Ground-state bootstrap of three planar rotors with gear-like coupling

The angles φⱼ have period 2π, and nⱼ = −i ∂/∂φⱼ has no cut-off. H = n₁² + 0.5n₂² + n₃² + V, with
  V = −2 cos φ₁ + cos φ₂ − 0.5 cos(2φ₁ + φ₂) − 0.5 cos(2φ₂ + φ₃).
Bound the ground energy E₀ on both sides.

Bounds, including derived ones, are rounded outwards (lower ones down, upper ones up). Gaps and growth factors come from the printed numbers.

The ground state is invariant under (φ₁, φ₂, φ₃) → (−φ₁, −φ₂, −φ₃). For an angle θ, write i[H, θ] = 2κm with [θ, m] = i, and V′ = i[m, V]. The stationarity of m sin tθ is the recursion 2κt⟨m cos tθ m⟩ = ⟨V′ sin tθ⟩ − ½κt³⟨cos tθ⟩. For instance, at t = 1:
  θ = 2φ₁ + φ₂: κ = 4.5, m = (4n₁ + n₂)/9, V′ = (16 sin φ₁ − 2 sin φ₂ + 9 sin(2φ₁ + φ₂) + 2 sin(2φ₂ + φ₃))/18
    ⟨m cos θ m⟩ = (9 − 2⟨cos 2φ₁⟩ + 16⟨cos(φ₁ + φ₂)⟩ − 81⟨cos(2φ₁ + φ₂)⟩ − 16⟨cos(3φ₁ + φ₂)⟩ + 2⟨cos(2φ₁ + 2φ₂)⟩ + 2⟨cos(2φ₁ − φ₂ − φ₃)⟩ − 9⟨cos(4φ₁ + 2φ₂)⟩ − 2⟨cos(2φ₁ + 3φ₂ + φ₃)⟩)/324
  θ = φ₁: κ = 1, m = n₁, V′ = 2 sin φ₁ + sin(2φ₁ + φ₂)
    ⟨m cos θ m⟩ = 0.5 − 0.25⟨cos φ₁⟩ − 0.5⟨cos 2φ₁⟩ + 0.25⟨cos(φ₁ + φ₂)⟩ − 0.25⟨cos(3φ₁ + φ₂)⟩
  θ = 2φ₂ + φ₃: κ = 3, m = (n₂ + n₃)/3, V′ = (−2 sin φ₂ + sin(2φ₁ + φ₂) + 3 sin(2φ₂ + φ₃))/6
    ⟨m cos θ m⟩ = (3 − 2⟨cos(φ₂ + φ₃)⟩ − 18⟨cos(2φ₂ + φ₃)⟩ + ⟨cos(2φ₁ − φ₂ − φ₃)⟩ + 2⟨cos(3φ₂ + φ₃)⟩ − ⟨cos(2φ₁ + 3φ₂ + φ₃)⟩ − 3⟨cos(4φ₂ + 2φ₃)⟩)/72

For a real periodic F, H is the local energy ε = (H exp F)/exp F plus a positive form in the operators ∂ⱼ − ∂ⱼF. Take
  F = 0.79 cos φ₁ − 0.6 cos φ₂ + 0.08 cos(2φ₁ + φ₂) + 0.14 cos(2φ₂ + φ₃)
  ∂₁F = −0.79 sin φ₁ − 0.16 sin(2φ₁ + φ₂)
  ∂₂F = 0.6 sin φ₂ − 0.08 sin(2φ₁ + φ₂) − 0.28 sin(2φ₂ + φ₃)
  ∂₃F = −0.14 sin(2φ₂ + φ₃)
  ε = −0.44585 − 1.21 cos φ₁ + 0.7 cos φ₂ + 0.33605 cos 2φ₁ − 0.1264 cos(φ₁ + φ₂) + 0.09 cos 2φ₂ + 0.084 cos(φ₂ + φ₃) − 0.14 cos(2φ₁ + φ₂) − 0.08 cos(2φ₂ + φ₃) + 0.1264 cos(3φ₁ + φ₂) − 0.024 cos(2φ₁ + 2φ₂) − 0.0112 cos(2φ₁ − φ₂ − φ₃) − 0.084 cos(3φ₂ + φ₃) + 0.0144 cos(4φ₁ + 2φ₂) + 0.0112 cos(2φ₁ + 3φ₂ + φ₃) + 0.0294 cos(4φ₂ + 2φ₃)
A sum of squares proves ε ≥ −1.93, so E₀ ≥ −1.93.

At level L, an operator O combines products of up to L of V's exponentials, and of up to L − 1 with one nⱼ. Every state has ⟨O†O⟩ ≥ 0, and the ground state is stationary and has ⟨O†[H, O]⟩ ≥ 0 too. The least and greatest ⟨H⟩ that they allow bound E₀, by exactly checked semidefinite duals. The gap is from the lower bound to the best trial energy, relative to the zero-point energy, E₀ − min V ≈ 1.53.

L | operators | lower, from ⟨O†O⟩ alone | lower | upper | gap | seconds
1 | 12 | −1.79 | −1.71 | none | 0.095 | 0.09
2 | 64 | −1.580 | −1.5678 | 0.11 | 0.0022 | 9

Trial states give E₀ ≤ −1.512 (a product state) and E₀ ≤ −1.5644 (all |nⱼ| ≤ 9). With constraints left out at level 2:

restriction | lower | distance from the best trial energy grows by
no exponential multiplies an nⱼ | −1.593 | ×8.4
only multiples of one term's angle | −1.5736 | ×2.7
no product of two exponentials | −1.587 | ×6.6
no new operator uses φ₁ | −1.585 | ×6.1
no new operator uses 2φ₂ + φ₃ | −1.595 | ×9.0

The constraints bound other means too. The last two columns are uncertified.

mean of | certified at level 2, with ⟨H⟩ ≤ the trial energy | an optimum of ⟨O†O⟩ ≥ 0 at level 1 | product state
cos(2φ₁ + φ₂) | [−0.128, −0.117] | −0.11 | −0.18
cos(2φ₂ + φ₃) | [0.179, 0.224] | 0.36 | 0.052
cos φ₁ | [0.693, 0.710] | 0.71 | 0.70
cos φ₂ | [−0.740, −0.711] | −0.73 | −0.74
n₁² | [0.344, 0.376] | 0.28 | 0.35
n₁n₂ | [−0.0378, −0.0283] | −0.044 | 0 within 10⁻⁴
n₃² | [0.020, 0.036] | 0.050 | 0.013

The mean of −0.5 cos(2φ₁ + φ₂) is provably positive, so that term is frustrated. O = 0.1 sin φ₁ − sin φ₂ − 0.1 sin(2φ₂ + φ₃) has zero mean, ⟨O[H, O]⟩ ≤ 0.317 and ⟨O²⟩ ≥ 0.352, so E₁ − E₀ ≤ 0.901 (diagonalization gives 0.722). Second-order perturbation theory gives −3.07, which is provably too low. The harmonic approximation min V + ½Σω, with min V ≈ −3.098 and ω ≈ 0.49, 1.86, 1.90, gives −0.973, which is provably too high.